The scattering parameter of the tail 1/r¹⁰ outside a hard core in the d wave, bounded by its Born series

In the continuum in three dimensions, H = −∇² + g v(r) (ħ = 1, mass ½), with v(r) = 1/r¹⁰ outside a hard core at r = 1, where the wavefunction vanishes. At zero energy and ℓ = 2 the radial function R approaches r² − a/r³. How tightly do N Born terms confine a at g = −140 and g = 250, and what changes with ℓ = 3?

Bounds are rounded outwards (lower ones down, upper ones up), as is the limit on the eigenvalues x, but coefficients in formulas go to the nearest. Percentages, except shares of μ, come from the printed numbers.

Expand r³R = Σ(−g)ⁿfₙ from the free solution f₀ = r⁵ − 1. Later orders are bounded and solve −fₙ₊₁″ + 4fₙ₊₁′/r = v fₙ with fₙ₊₁(1) = 0. Then a = 1 + m₀g − m₁g² + m₂g³ − …, with mₙ = fₙ₊₁(∞).

v f₀ = 1/r⁵ − 1/r¹⁰
f₁ = 5/156 − 1/(24r³) + 1/(104r⁸)
m₀ = 5/156 ≈ 0.03205128
v f₁ = 5/(156r¹⁰) − 1/(24r¹³) + 1/(104r¹⁸)
f₂ = 125/1249248 − 5/(16224r⁸) + 1/(4224r¹¹) − 1/(34944r¹⁶)
m₁ = 125/1249248 ≈ 0.0001000602
m₂ = 5105/9761851008, m₃ ≈ 2.916637×10⁻⁹, m₄ ≈ 1.649011×10⁻¹¹, m₅ ≈ 9.353808×10⁻¹⁴, m₆ ≈ 5.310234×10⁻¹⁶

These are moments of a positive measure μ on the eigenvalues x of the Birman–Schwinger kernel K = √v (−∇²)⁻¹ √v, and a − 1 = ∫ g dμ/(1 + gx). Here Tr K = 1/104 ≈ 0.0096154 and Tr K² = 1/28392 ≈ 0.000035221, which exceeds each x², so 0 < x < 1/168. For g > −168, Jensen's inequality for dμ shows that 1 + (5g/156)/(1 + 25g/8008) is below a for repulsion and above it for attraction. For x dμ it gives a ≤ 1 + 5g/156 − (125g²/1249248)/(1 + 11231g/2148900). For (1 − 168x)dμ, whose mean is (m₁ − 168m₂)/(m₀ − 168m₁) ≈ 0.000800720, it gives a ≥ 1 + 0.0176101g/(1 + 0.000800720g) + 0.0144412g/(1 + g/168). With m₀m₂ − m₁² ≈ 6.7493×10⁻⁹, m₀m₃ − m₁m₂ ≈ 4.1155×10⁻¹¹ and m₁m₃ − m₂² ≈ 1.8358×10⁻¹⁴, the two-point Gauss rule sharpens the first formula to 1 + (5g/156 + 0.0000953780g²)/(1 + 0.00609767g + 2.72002×10⁻⁶ g²). Decimals are shown rounded, while these formulas, the Born sums and the bounds use unrounded ones. The tables use such rules for N moments, fixing nodes at the ends of the range as needed (Radau, Lobatto), and gaps are relative to a − 1 as found by direct integration.

At g = −140 the sector has no bound state, since 140 < 168:
N | Born sum | lower | upper | gap
1 | −3.487 | −26.0 | −3.4 | 170%
2 | −5.448 | −15.3 | −6.9 | 63%
3 | −6.883 | −14.0 | −10.7 | 25%
4 | −8.004 | −13.4 | −12.11 | 9.7%
5 | −8.891 | −12.77 | −12.311 | 3.4%
6 | −9.595 | −12.383 | −12.32488 | 0.44%
7 | −10.15 | −12.3291 | −12.325626 | 0.026%
Direct integration (uncertified) gives −12.325654, so the four-term sum misses by 32% and the Gauss rule by 1.6%.

At g = 250 the series diverges, its radius being below m₁/m₂ ≈ 191.3:
N | Born sum | lower | upper | gap
1 | 9.013 | 4.22 | 9.02 | 92%
2 | 2.759 | 5.50 | 6.50 | 19%
3 | 10.93 | 6.119 | 6.31 | 3.7%
4 | −0.4629 | 6.186 | 6.228 | 0.81%
5 | 15.64 | 6.1939 | 6.2013 | 0.14%
6 | −7.196 | 6.200020 | 6.20069 | 0.013%
7 | 25.22 | 6.200058 | 6.2001084 | 0.00097%
Direct integration (uncertified) gives 6.2001041, so the upper bound has 66% of the slack at N = 4.

With ℓ = 3, R approaches r³ − a/r⁴, r⁴R = Σ(−g)ⁿfₙ, f₀ = r⁷ − 1 and −fₙ₊₁″ + 6fₙ₊₁′/r = v fₙ with fₙ₊₁(1) = 0:
v f₀ = 1/r³ − 1/r¹⁰
f₁ = 7/60 − 1/(8r) + 1/(120r⁸)
m₀ = 7/60 ≈ 0.1166667
v f₁ = 7/(60r¹⁰) − 1/(8r¹¹) + 1/(120r¹⁸)
f₂ = 7/55200 − 7/(7200r⁸) + 1/(1152r⁹) − 1/(44160r¹⁶)
m₁ = 7/55200 ≈ 0.0001268116
m₂ = 2681/5236272000, m₃ ≈ 2.310929×10⁻⁹
Now Tr K = 1/120 ≈ 0.0083333 and Tr K² = 1/41400 ≈ 0.000024155, so 0 < x < 1/203. For g > −203, 1 + 0.0958173g/(1 + 0.000251578g) + 0.0208493g/(1 + g/203) ≤ a ≤ 1 + 7g/60 − (7g²/55200)/(1 + 383g/94860). At g = −140 that is −22.31 ≤ a ≤ −21.05, around the integrated −21.76, a gap of 5.5% instead of 25%. The Gauss rule 1 + (7g/60 + 0.000420218g²)/(1 + 3767g/803400 + 7.07928×10⁻⁷ g²) gives a ≤ −21.65. Numerically, the largest x is 1/214.6 instead of 1/176.1, and its share of μ 19% instead of 49%.